Ground-state bootstrap of two planar rotors with chiral coupling

The angles φⱼ have period 2π, and nⱼ = −i ∂/∂φⱼ has no cut-off. H = 2n₁² + n₂² + V, with
  V = −cos φ₁ − cos φ₂ − cos 2φ₁ + 0.5 sin(φ₁ − φ₂) − cos 2φ₂.
Bound the ground energy E₀ on both sides.

Bounds are rounded outwards (lower ones down, upper ones up). Gaps and growth factors come from the printed numbers, and keep two significant digits.

For an angle θ, write i[H, θ] = 2κm with [θ, m] = i, and V′ = i[m, V]. The stationarity of m sin tθ is the recursion 2κt⟨m cos tθ m⟩ = ⟨V′ sin tθ⟩ − ½κt³⟨cos tθ⟩. For instance, at t = 1:
  θ = 2φ₁: κ = 8, m = 0.5n₁, V′ = 0.5 sin φ₁ + sin 2φ₁ + 0.25 cos(φ₁ − φ₂)
    ⟨m cos θ m⟩ = (4 + 2⟨cos φ₁⟩ − 32⟨cos 2φ₁⟩ + ⟨sin(φ₁ + φ₂)⟩ − 2⟨cos 3φ₁⟩ − 4⟨cos 4φ₁⟩ + ⟨sin(3φ₁ − φ₂)⟩)/128
  θ = φ₁: κ = 2, m = n₁, V′ = sin φ₁ + 2 sin 2φ₁ + 0.5 cos(φ₁ − φ₂)
    ⟨m cos θ m⟩ = (2 + ⟨sin φ₂⟩ − 2⟨cos 2φ₁⟩ − 4⟨cos 3φ₁⟩ + ⟨sin(2φ₁ − φ₂)⟩)/16
  θ = φ₁ − φ₂: κ = 3, m = (2n₁ − n₂)/3, V′ = (4 sin φ₁ − 2 sin φ₂ + 8 sin 2φ₁ + 3 cos(φ₁ − φ₂) − 4 sin 2φ₂)/6
    ⟨m cos θ m⟩ = (2⟨cos φ₁⟩ + 4⟨cos φ₂⟩ + 12⟨cos(φ₁ + φ₂)⟩ − 18⟨cos(φ₁ − φ₂)⟩ − 4⟨cos(2φ₁ − φ₂)⟩ − 2⟨cos(φ₁ − 2φ₂)⟩ − 8⟨cos(3φ₁ − φ₂)⟩ + 3⟨sin(2φ₁ − 2φ₂)⟩ − 4⟨cos(φ₁ − 3φ₂)⟩)/72

For a real periodic F, H is the local energy ε = (H exp F)/exp F plus a positive form in the operators ∂ⱼ − ∂ⱼF. Take
  F = 0.5 cos φ₁ + 0.98 cos φ₂ + 0.06 cos 2φ₁ − 0.1 sin(φ₁ − φ₂) + 0.06 cos 2φ₂
  ∂₁F = −0.5 sin φ₁ − 0.12 sin 2φ₁ − 0.1 cos(φ₁ − φ₂)
  ∂₂F = −0.98 sin φ₂ + 0.1 cos(φ₁ − φ₂) − 0.12 sin 2φ₂
  ε = −0.7668 − 0.12 cos φ₁ + 0.098 sin φ₁ − 0.1376 cos φ₂ − 0.1 sin φ₂ − 0.27 cos 2φ₁ − 0.012 sin(φ₁ + φ₂) + 0.2 sin(φ₁ − φ₂) − 0.2798 cos 2φ₂ + 0.12 cos 3φ₁ − 0.1 sin(2φ₁ − φ₂) − 0.098 sin(φ₁ − 2φ₂) + 0.1176 cos 3φ₂ + 0.0144 cos 4φ₁ − 0.024 sin(3φ₁ − φ₂) − 0.015 cos(2φ₁ − 2φ₂) − 0.012 sin(φ₁ − 3φ₂) + 0.0072 cos 4φ₂
A sum of squares proves ε ≥ −1.37, so E₀ ≥ −1.37.

At level L, an operator O combines products of up to L of V's exponentials, and of up to L − 1 with one nⱼ. Every state has ⟨O†O⟩ ≥ 0, and the ground state is stationary and has ⟨O†[H, O]⟩ ≥ 0 too. The least and greatest ⟨H⟩ that they allow bound E₀, by exactly checked semidefinite duals. The gap is from the lower bound to the best trial energy, relative to the energy gained from V, −E₀ ≈ 1.08.

L | operators | lower, from ⟨O†O⟩ alone | lower | upper | gap | seconds
1 | 13 | −1.278 | −1.160 | none | 0.072 | 0.2
2 | 59 | −1.08305 | −1.082400 | −0.010 | 2.6×10⁻⁵ | 14

Trial states give E₀ ≤ −1.0748 (a product state) and E₀ ≤ −1.082372 (all |nⱼ| ≤ 15). With constraints left out at level 2:

restriction | lower | distance from the best trial energy grows by
no new operator uses 2φ₁ | −1.0884 | ×220
no new operator uses φ₁ − φ₂ | −1.082461 | ×3.2
no new operator uses 2φ₂ | −1.0908 | ×300

The constraints bound other means too. The last two columns are uncertified.

mean of | certified at level 2, with ⟨H⟩ ≤ the trial energy | an optimum of ⟨O†O⟩ ≥ 0 at level 1 | product state
sin(φ₁ − φ₂) | [−0.1476, −0.1464] | −0.18 | −0.12
cos φ₁ | [0.5294, 0.5309] | 0.47 | 0.54
cos φ₂ | [0.7579, 0.7597] | 0.60 | 0.76
cos 2φ₁ | [0.20291, 0.20333] | 0.35 | 0.20

Second-order perturbation theory gives −0.979, which is provably too high. The harmonic approximation min V + ½Σω, with min V ≈ −4.049 and ω ≈ 3.17, 4.48, gives −0.224, which is provably too high.